A one-dimensional cluster ABCD with contact forces

The real line holds one particle A of mass 2, one particle B of mass 9, one particle C of mass 2 and one particle D of mass 2. H = Σpᵢ²/2mᵢ + Σgᵢⱼδ(xᵢ − xⱼ) over six pairs (ħ = 1), where g(AB) = −2, g(AC) = 1, g(AD) = −1, g(BC) = −2, g(BD) = 0 and g(CD) = −2. Is ABCD stable, and where is the bottom E of its spectrum?

Decimal bounds, including those on the margin of stability, are rounded outwards (lower ones down, upper ones up). Percentages come from the printed bounds.

A pair of reduced mass μ has the cusp exp(−κ|x|), with κ = −μg: κ(AB) = 2 × 18/11 = 36/11, κ(AC) = −1 × 1 = −1, κ(AD) = 1 × 1 = 1, κ(BC) = 2 × 18/11 = 36/11, κ(BD) = 0 × 18/11 = 0 and κ(CD) = 2 × 1 = 2. So AB is bound at −½ × 36/11 × 2 = −36/11, AD is bound at −½ × 1 × 1 = −1/2, BC is bound at −½ × 36/11 × 2 = −36/11 and CD is bound at −½ × 2 × 2 = −2.

Hall–Post: the internal kinetic energy is the sum of the pairs' relative ones with weights (mᵢ + mⱼ)/15, and each weight divides that pair's energy. Dropping the AC repulsion leaves E ≥ −(36/11)/(11/15) − (1/2)/(4/15) − (36/11)/(11/15) − 2/(4/15) = −17715/968 ≥ −18.3007.

Barta: E is at least the least Hψ/ψ of any positive ψ. The product ψ of the six cusps cancels every δ, and decays in each gap at the rate a = Σκ of the pairs spanning it. With vᵢ = −∂ᵢ ln ψ/mᵢ, the twelve orderings up to reflection have
ordering | a | v | Hψ/ψ = −Σ½mv² | probability
ABCD | 36/11, 36/11, 3 | −18/11, 0, 3/22, 3/2 | −1197/242 | 0.1889
ABDC | 36/11, 36/11, 47/11 | −18/11, 0, −1/2, 47/22 | −1813/242 | 0.1326
ACBD | 36/11, 105/11, 3 | −18/11, −69/22, 8/11, 3/2 | −4149/242 | 0.0648
ACDB | 36/11, 105/11, 72/11 | −18/11, −69/22, 3/2, 8/11 | −4149/242 | 0.0297
ADBC | 36/11, 47/11, 47/11 | −18/11, −1/2, 0, 47/22 | −1813/242 | 0.1016
ADCB | 36/11, 47/11, 72/11 | −18/11, −1/2, −25/22, 8/11 | −1597/242 | 0.0663
BACD | 72/11, 36/11, 3 | −8/11, 18/11, 3/22, 3/2 | −1773/242 | 0.0944
BADC | 72/11, 36/11, 47/11 | −8/11, 18/11, −1/2, 47/22 | −2389/242 | 0.0663
BCAD | 72/11, 47/11, 3 | −8/11, 25/22, 7/11, 3/2 | −1531/242 | 0.0723
BDAC | 72/11, 105/11, 47/11 | −8/11, −3/2, 29/11, 47/22 | −3907/242 | 0.0227
CABD | 47/11, 105/11, 3 | −47/22, −29/11, 8/11, 3/2 | −3907/242 | 0.0496
CBAD | 47/11, 47/11, 3 | −47/22, 0, 7/11, 3/2 | −1747/242 | 0.1108
The least value, in ACBD and ACDB, proves E ≥ −4149/242 ≥ −17.1447. The probabilities go as 1/Πa, and averaging with their unrounded values gives E ≤ −8.5169.

The v need not be a gradient. Squaring ∂ᵢ + mᵢvᵢ proves E ≥ −max Σ½mv² whenever the separation speeds of two neighbours, before and after their exchange, add up to at least −2g: 4 for AB, −2 for AC, 2 for AD, 4 for BC, 0 for BD and 4 for CD. The optimum rounds to this, with v reversed and negated in mirror images.
ordering | v | Σ½mv²
ABCD | −1.92, −0.24, 0.87, 2.11 | 9.1546
ABDC | −1.9, 0, −0.44, 2.32 | 9.186
ACBD | −1.05, −2.37, 0.52, 1.11 | 9.1683
ACDB | −1.05, −2.37, 1.11, 0.52 | 9.1683
ADBC | −1.84, −0.46, −0.02, 2.36 | 9.1686
ADCB | −1.89, −1.27, −0.75, 0.87 | 9.15355
BACD | −0.8, 1.52, 0.11, 2 | 9.2025
BADC | −0.78, 1.32, 0.05, 2.16 | 9.1483
BCAD | −0.85, 1.22, 0.63, 2.01 | 9.17665
BDAC | −0.53, −1.15, 2.12, 1.44 | 9.15455
CABD | −1.44, −2.12, 0.53, 1.15 | 9.15455
CBAD | −2.12, −0.19, 1.16, 1.78 | 9.17085
In ABCD, for instance, AB has 1.68 + 2.32 = 4 with BACD, BC has 1.11 + 2.89 = 4 with ACBD and CD has 1.24 + 2.76 = 4 with ABDC. Hence E ≥ −9.2025.

For an upper bound, let the rate in a gap depend freely on the two groups that it separates: a = 3.5 for A–BCD, 6.9 for B–ACD, 4.3 for C–ABD, 3.4 for D–ABC, 4.2 for AB–CD, 8.6 for AC–BD and 5 for AD–BC.
ordering | probability | v | Σ½mv² | contacts Σga
ABCD | 0.1610 | −1.75, −7/90, 0.4, 1.7 | 6.140 | −7 − 8.4 − 6.8 = −22.2
ABDC | 0.1273 | −1.75, −7/90, −0.05, 2.15 | 7.715 | −7 − 8.6 = −15.6
ACBD | 0.0787 | −1.75, −2.55, 26/45, 1.7 | 13.96 | 3.5 − 17.2 = −13.7
ACDB | 0.0388 | −1.75, −2.55, 0.85, 23/30 | 12.93 | 3.5 − 17.2 = −13.7
ADBC | 0.1070 | −1.75, −0.75, 7/90, 2.15 | 8.275 | −3.5 − 8.6 = −12.1
ADCB | 0.0667 | −1.75, −0.75, −0.95, 23/30 | 7.173 | −3.5 − 10 − 13.8 = −27.3
BACD | 0.0817 | −23/30, 1.35, 0.4, 1.7 | 7.518 | −13.8 + 4.2 − 6.8 = −16.4
BADC | 0.0646 | −23/30, 1.35, −0.05, 2.15 | 9.093 | −13.8 − 4.2 − 8.6 = −26.6
BCAD | 0.0686 | −23/30, 0.95, 0.8, 1.7 | 7.078 | −13.8 + 5 − 3.4 = −12.2
BDAC | 0.0315 | −23/30, −0.85, 2.15, 2.15 | 12.61 | −8.6 + 4.3 = −4.3
CABD | 0.0640 | −2.15, −2.15, 26/45, 1.7 | 13.64 | 4.3 − 17.2 = −12.9
CBAD | 0.1101 | −2.15, −7/90, 0.8, 1.7 | 8.180 | −8.6 − 10 − 3.4 = −22
The unrounded entries give E ≤ −8.7713, and sums of 3, 8 and 24 such functions give −8.8164, −8.8726 and −8.9124 (1.1 s).

Against E ≤ −8.9124, relative gaps are 105% for Hall–Post, 92% for Barta and 2.9% for the unrounded v, whose bound is −9.1678 (80 ms). Dropping the AC repulsion lowers that to −10.816. Uncertified, the optimum's multipliers (and the trial state) give probability 0.132 (0.155) to ABCD, 0.121 (0.119) to ABDC and 0.102 (0.111) to CBAD, the trial state's three likeliest orderings, while ⟨δ⟩ is 3.13 (3.13) for AB, 1.31 (1.46) for AC, 1.75 (1.75) for AD, 3.38 (3.30) for BC, 1.81 (1.98) for BD and 2.43 (2.36) for CD.

The same bound on the fragments gives thresholds of at least −5.9294 for A + BCD, at least −5.3295 for D + ABC, −58/11 for AB + CD, at least −4.0287 for C + ABD, −83/22 for AD + BC, at least −2.2365 for B + ACD and 0 for AC + BD. So ABCD is stable, by at least 2.9830, or about 33% of |E|.